Bazley's projection for a perturbed oscillator in three dimensions

(a) A particle in three dimensions has H = −∇² + V with V = V₀ + P, V₀ = r²/4 and P = 12/(r² + 2)² (ħ²/2m = 1). E₀ is its lowest energy with angular momentum ℓ = 1. Bound E₀ from below using only matrix elements of 1/P.
(b) As in (a), with ℓ = 3.

Bounds are rounded outwards (lower ones down, upper ones up). Gaps and percentages come from the rounded numbers as printed.

(a) Writing ψ = rYf(r), with Y a spherical harmonic, makes f a radial function in 5 dimensions, with ∇²f = f″ + 4f′/r and weight r⁴.

With V₀ alone the levels are eₙ = (1/2)(4n + 5), so E₀ ≥ 5/2. As P > 0, Cauchy–Schwarz gives P ≥ Σ|φᵢ⟩(M⁻¹)ᵢⱼ⟨φⱼ| over the first few eigenfunctions, with Mᵢⱼ = (φᵢ, φⱼ/P). This leaves all other levels unmoved. Here 1/P = r⁴/12 + r²/3 + 1/3. In units of ‖φ₀‖², integrals are averages over e^(−r²/2), with ⟨rⁿ⁺²⟩/⟨rⁿ⟩ = n + 5.

Start with φ₀ = e^(−r²/4):
  M₀₀ = ⟨1/3 + r²/3 + r⁴/12⟩ = 1/3 + 5/3 + 35/12 = 59/12
The lowest level moves to 5/2 + 12/59 = 319/118, which is under e₁ = 9/2 and so bounds E₀.

Add φ₁ = (1 − r²/5)e^(−r²/4), of energy 9/2 and squared norm 2/5:
  M₀₁ = ⟨1/3 + 4r²/15 + r⁴/60 − r⁶/60⟩ = 1/3 + 4/3 + 7/12 − 21/4 = −3
  M₁₁ = ⟨1/3 + r²/5 − 11r⁴/300 − r⁶/50 + r⁸/300⟩ = 1/3 + 1 − 77/60 − 63/10 + 231/20 = 53/10
On this span the operator is diag(e) + M⁻¹diag(‖φ‖²) = [[11507/4094, 144/2047], [360/2047, 18895/4094]]. Its characteristic equation 8188E² − 60804E + 106115 = 0 has no root below 2.803, which is under e₂ = 13/2 and so bounds E₀.

Upper bound. Take f = (2 + r²)φ with φ = e^(−r²/3), where the prefactor cancels the denominator of P. Averaging over the normalized φ², ⟨rⁿ⁺²⟩/⟨rⁿ⟩ = 3(n + 5)/4, so ⟨r²⟩ = 15/4, ⟨r⁴⟩ = 315/16 and ⟨r⁶⟩ = 8505/64. Then
  norm = ⟨r⁴ + 4r² + 4⟩ = 315/16 + 15 + 4 = 619/16
  kinetic = ⟨4r⁶/9 − 8r⁴/9 + 4r²/9⟩ = 945/16 − 35/2 + 5/3 = 2075/48
  potential = ⟨r⁶/4 + r⁴ + r² + 12⟩ = 8505/256 + 315/16 + 15/4 + 12 = 17577/256
and E₀ ≤ (2075/48 + 17577/256)/(619/16) = 85931/29712 < 2.893.

So 2.803 ≤ E₀ ≤ 2.893, a gap of 24% of the shift that P causes (0.375). Numerically (uncertified) E₀ ≈ 2.8749. On the same scale the lower bounds 2.500, 2.703 and 2.803 miss it by 100%, 46% and 19%, and the upper by 4.8%.

(b) Writing ψ = r³Yf(r), with Y a spherical harmonic, makes f a radial function in 9 dimensions, with ∇²f = f″ + 8f′/r and weight r⁸.

With V₀ alone the levels are eₙ = (1/2)(4n + 9), so E₀ ≥ 9/2. Here 1/P = r⁴/12 + r²/3 + 1/3. In units of ‖φ₀‖², integrals are averages over e^(−r²/2), with ⟨rⁿ⁺²⟩/⟨rⁿ⟩ = n + 9.

Start with φ₀ = e^(−r²/4):
  M₀₀ = ⟨1/3 + r²/3 + r⁴/12⟩ = 1/3 + 3 + 33/4 = 139/12
The lowest level moves to 9/2 + 12/139 = 1275/278, which is under e₁ = 13/2 and so bounds E₀.

Add φ₁ = (1 − r²/9)e^(−r²/4), of energy 13/2 and squared norm 2/9:
  M₀₁ = ⟨1/3 + 8r²/27 + 5r⁴/108 − r⁶/108⟩ = 1/3 + 8/3 + 55/12 − 143/12 = −13/3
  M₁₁ = ⟨1/3 + 7r²/27 + 13r⁴/972 − 7r⁶/486 + r⁸/972⟩ = 1/3 + 7/3 + 143/108 − 1001/54 + 715/36 = 287/54
On this span the operator is diag(e) + M⁻¹diag(‖φ‖²) = [[256413/55450, 624/27725], [2808/27725, 363761/55450]]. Its characteristic equation 110900E² − 1240348E + 3363969 = 0 has no root below 4.623, which is under e₂ = 17/2 and so bounds E₀.

Upper bound. Take f = (2 + r²)φ with φ = e^(−r²/3), where the prefactor cancels the denominator of P. Averaging over the normalized φ², ⟨rⁿ⁺²⟩/⟨rⁿ⟩ = 3(n + 9)/4, so ⟨r²⟩ = 27/4, ⟨r⁴⟩ = 891/16 and ⟨r⁶⟩ = 34749/64. Then
  norm = ⟨r⁴ + 4r² + 4⟩ = 891/16 + 27 + 4 = 1387/16
  kinetic = ⟨4r⁶/9 − 8r⁴/9 + 4r²/9⟩ = 3861/16 − 99/2 + 3 = 3117/16
  potential = ⟨r⁶/4 + r⁴ + r² + 12⟩ = 34749/256 + 891/16 + 27/4 + 12 = 53805/256
and E₀ ≤ (3117/16 + 53805/256)/(1387/16) < 4.672.

So 4.623 ≤ E₀ ≤ 4.672, a gap of 33% of the shift that P causes (0.148). Numerically (uncertified) E₀ ≈ 4.6484. On the same scale the lower bounds 4.500, 4.586 and 4.623 miss it by 100%, 42% and 17%, and the upper by 16%.